21 free fermions in an undecomino

· · A · · ·
· B C D E F
G H I J K ·

A to K are unit squares. Spinless fermions fill the lowest 21 levels λₙ of the continuum −∇² in their union, which has hard walls. Bound each level and the total energy. Which level is sin πx sin πy?

Bounds are rounded outwards (lower ones down, upper ones up). Gaps and percentages come from the printed bounds.

With area 11, the Li–Yau bound on the sum is 2π×21²/11 ≥ 251.8. Cutting the region into rectangles, and freeing each side that isn't entirely wall, lowers every level. A rectangle's levels are π² times the sum of (half-waves/length)² along x and y:

piece | size | hard on | levels/π²
A | 1×1 | left, right, top | 1 + (1/2)² = 5/4; too high: 1 + (3/2)² = 13/4
BCHI | 2×2 | bottom | 0 + (1/4)² = 1/16; (1/2)² + (1/4)² = 5/16; 0 + (3/4)² = 9/16; (1/2)² + (3/4)² = 13/16; 1 + (1/4)² = 17/16; 0 + (5/4)² = 25/16; 1 + (3/4)² = 25/16; (1/2)² + (5/4)² = 29/16; (3/2)² + (1/4)² = 37/16; too high: 1 + (5/4)² = 41/16
DEJK | 2×2 | bottom, top | 0 + (1/2)² = 1/4; (1/2)² + (1/2)² = 1/2; 0 + 1 = 1; (1/2)² + 1 = 5/4; 1 + (1/2)² = 5/4; 1 + 1 = 2; 0 + (3/2)² = 9/4; (1/2)² + (3/2)² = 5/2; (3/2)² + (1/2)² = 5/2; too high: 1 + (3/2)² = 13/4
F | 1×1 | right, bottom, top | (1/2)² + 1 = 5/4; too high: (3/2)² + 1 = 13/4
G | 1×1 | left, bottom, top | (1/2)² + 1 = 5/4; too high: (3/2)² + 1 = 13/4

Hard partitions raise every level:

piece | size | levels/π²
A, F, G | 1×1 | 1 + 1 = 2; too high: 1 + 2² = 5
BCDEHIJK | 4×2 | (1/4)² + (1/2)² = 5/16; (1/2)² + (1/2)² = 1/2; (3/4)² + (1/2)² = 13/16; (1/4)² + 1 = 17/16; (1/2)² + 1 = 5/4; 1 + (1/2)² = 5/4; (3/4)² + 1 = 25/16; (5/4)² + (1/2)² = 29/16; 1 + 1 = 2; (1/4)² + (3/2)² = 37/16; (1/2)² + (3/2)² = 5/2; (3/2)² + (1/2)² = 5/2; (5/4)² + 1 = 41/16; (3/4)² + (3/2)² = 45/16; 1 + (3/2)² = 13/4; (3/2)² + 1 = 13/4; (7/4)² + (1/2)² = 53/16; (5/4)² + (3/2)² = 61/16; too high: (1/4)² + 2² = 65/16

Crouzeix–Raviart levels μₙ on triangles of diameter at most h give 1/λₙ ≤ 1/μₙ + (0.1893h)² (Liu). This proves λ₂₄ ≥ 37.7, which lets the Lehmann–Goerisch method turn 23 piecewise polynomial Ritz functions into lower bounds. Level by level, there are four lower bounds and two upper ones:

n | ≥ cut | ≥ enclosing 6×3 box | ≥ Liu | ≥ Lehmann | ≤ Ritz | ≤ partitioned
1 | 0.61 | 1.37 | 2.83 | 2.84636 | 2.84637 | 3.09
2 | 2.46 | 2.19 | 4.58 | 4.60755 | 4.60757 | 4.94
3 | 3.08 | 3.56 | 7.23 | 7.27841 | 7.27843 | 8.02
4 | 4.93 | 4.66 | 8.83 | 8.91167 | 8.91170 | 10.49
5 | 5.55 | 5.48 | 10.65 | 10.73899 | 10.73902 | 12.34
6 | 8.01 | 5.48 | 11.27 | 11.34382 | 11.34384 | 12.34
7 | 9.86 | 6.85 | 12.88 | 12.97053 | 12.97056 | 15.43
8 | 10.48 | 7.95 | 13.79 | 13.88158 | 13.88160 | 17.89
9 | 12.33 | 8.77 | 15.26 | 15.36348 | 15.36351 | 19.74
10 | 12.33 | 10.14 | 16.23 | 16.34244 | 16.34247 | 19.74
11 | 12.33 | 10.96 | 18.00 | 18.15044 | 18.15047 | 19.74
12 | 12.33 | 10.96 | 19.60 | 19.73920 | 19.73921 | 19.74
13 | 12.33 | 11.24 | 21.74 | 21.98663 | 21.98668 | 22.83
14 | 15.42 | 12.33 | 22.66 | 22.88925 | 22.88935 | 24.68
15 | 15.42 | 14.25 | 23.66 | 23.96915 | 23.96928 | 24.68
16 | 17.88 | 14.25 | 24.46 | 24.71554 | 24.71567 | 25.30
17 | 19.73 | 14.53 | 26.09 | 26.39496 | 26.39518 | 27.76
18 | 22.20 | 16.72 | 27.60 | 27.95496 | 27.95537 | 32.08
19 | 22.82 | 17.82 | 28.91 | 29.26306 | 29.26349 | 32.08
20 | 24.67 | 17.82 | 31.49 | 31.92853 | 31.92968 | 32.70
21 | 24.67 | 18.64 | 32.30 | 32.74789 | 32.74949 | 37.63

Below, bracketing sums the cut and partitioned columns, and the finer Liu row and the last row sum theirs. The other rows are separate runs. Rows with a polynomial degree use Lehmann–Goerisch and Ritz, on meshes that are plain or graded towards the re-entrant corners. Liu's totals are compared with the last upper bound.

method | size | total ≥ | total ≤ | gap/upper | time
bracketing | 5 and 4 pieces | 269 | 424 | 37% | –
Liu, h = 0.35 | 492 edges | 333.6 | – | 13% | 90 ms
Liu, h = 0.088 | 8304 edges | 380.0 | – | 1.0% | 1.6 s
degree 2 | 141 functions | no bound, as Ritz value 23 is 38.20 | 403.9 | – | 10 ms
degree 3 | 343 functions | 379.0 | 385.4 | 1.7% | 50 ms
degree 3, graded | 751 functions | 381.6 | 384.8 | 0.83% | 90 ms
degree 5, graded | 3331 functions | 384.0244 | 384.0290 | 0.0012% | 0.4 s

The function sin πx sin πy vanishes on every grid line, so 2π² = 19.739… is an exact level. Only the enclosure of λ₁₂ contains it, so it is that level, and simple. It has 11 nodal domains, where Courant's theorem allows 12.